Quantum free energy of a quartic oscillator at T = 1/2

With ħ and Boltzmann's constant 1, H = p²/2 + V on the whole line, and V = 2x⁴ + x². Bound F = −T ln Z, where Z = tr e^(−H/T).

Bounds are rounded outwards (lower ones down, upper ones up), and the gaps between them come from the printed numbers, unless stated otherwise.

Take a Gaussian state centred at 0 with variances 1/5 in x and 9/7 in p. By Wick, ⟨x⁴⟩ = 3/25 and ⟨x²⟩ = 1/5, so ⟨H⟩ = 9/14 + 6/25 + 1/5 = 379/350. The variances' product is (n + ½)² = 9/35, and that Bose occupation n gives the entropy S = (n + 1)ln(n + 1) − n ln n ≈ 0.0422. Any state has ⟨H⟩ − TS ≥ F (Gibbs–Bogoliubov), so F ≤ 1.0618.

Oscillator states |n⟩ of frequency 5/2 have ⟨H⟩ = (12/25)n² + (213/100)n + 213/200, whose lowest values are 1.065, 3.675, 7.245, 11.775, 17.265. By Peierls's inequality their Boltzmann factors sum to at most Z, so all those with n ≤ 39 together give F ≤ 1.0624.

From below, V = 2x² − 1/8 + P with P = 2(x² − 1/4)² ≥ 0. Dropping P lowers every level, and leaves a harmonic well with floor −1/8 and ω² = 4. The floor plus T ln(2 sinh(ω/2T)), about −0.12500 + 0.99076, gives F ≥ 0.8657.

Golden–Thompson, tr e^(A+B) ≤ tr e^A e^B, puts F above its classical value: Z ≤ √(T/2π) ∫e^(−V/T). The first factor is 0.2821, and interval arithmetic puts the integral at most 0.967624, so F ≥ 0.6492. Keeping ω²x²/2 with the kinetic energy, for ω = 7/3, Mehler's kernel gives Z ≤ √(ω/(2π sinh(ω/T))) ∫exp((κx² − V)/T) with κ = ω²/2 − Tω tanh(ω/2T) ≈ 1.577. The first factor is 0.08358, and with κ unrounded the integral is at most 1.59799, so F ≥ 1.0066.

Jensen's inequality for paths about their centroid (Feynman–Hibbs) smears V with variance 1/(12T) = 1/6 into 2x⁴ + 3x² + 1/3. The same formula then bounds Z from below, with an integral of at least 0.34915, so F ≤ 1.1589. Binding paths to their centroid with frequency ω = 5/2 (Feynman–Kleinert) cuts the variance to v = (T/ω²)(u coth u − 1) ≈ 0.12271, where u = ω/2T, and adds T ln(sinh u/u) − ω²v/2 ≈ 0.0584. The potential is then about 2x⁴ + 2.473x² + 0.2715. Unrounded, it gives an integral of at least 0.42604, so F ≤ 1.0594.

Another split, picked for its gap in a larger basis, is V = 5x² − 2 + P with P = 2(x² − 1)². Now keep P, and let Π project on the harmonic well's lowest states. The levels of ΠHΠ bound F from above. Replacing P by the smaller PΠ(ΠPΠ)⁻¹ΠP (Bazley–Fox) bounds it from below, and changes only finitely many harmonic levels, so the rest sum exactly. Gaps are relative to the estimated mean energy above V's minimum, Δ ≈ 1.07.
states | F ≥ | F ≤ | gap/Δ | time
2 | 1.046 | 1.096 | 4.7% | <0.01 s
4 | 1.0497 | 1.0563 | 0.62% | <0.01 s
6 | 1.05088 | 1.05101 | 0.012% | <0.01 s
8 | 1.050891 | 1.050967 | 0.0071% | <0.01 s
12 | 1.0508984 | 1.0508989 | 4.7×10⁻⁵% | <0.01 s
With 8 states the first levels lie in [1.0542, 1.0544], [3.5570, 3.5573], [6.677, 6.684], [10.19, 10.22], [14.03, 14.10]. With the first split, 12 states would leave an unrounded gap of 0.0013% of Δ.

These are the bounds on F over a range of temperatures, with each simple method's parameters chosen anew.
T | harmonic: F ≥ | classical: F ≥ | Mehler: F ≥ | 12 states | Gaussian: F ≤ | Peierls: F ≤ | Hibbs: F ≤ | Kleinert: F ≤
2 | 0.049 | 0.261 | 0.412 | [0.441, 0.442] | 0.494 | 0.476 | 0.448 | 0.444
1 | 0.735 | 0.706 | 0.938 | [0.972, 0.973] | 0.991 | 0.988 | 0.995 | 0.978
1/2 | 0.865 | 0.649 | 1.006 | [1.050, 1.051] | 1.062 | 1.063 | 1.159 | 1.060
1/4 | 0.874 | 0.477 | 0.987 | [1.054, 1.055] | 1.066 | 1.065 | 1.638 | 1.064
1/8 | 0.874 | 0.317 | 0.963 | [1.054, 1.055] | 1.066 | 1.065 | 3.775 | 1.065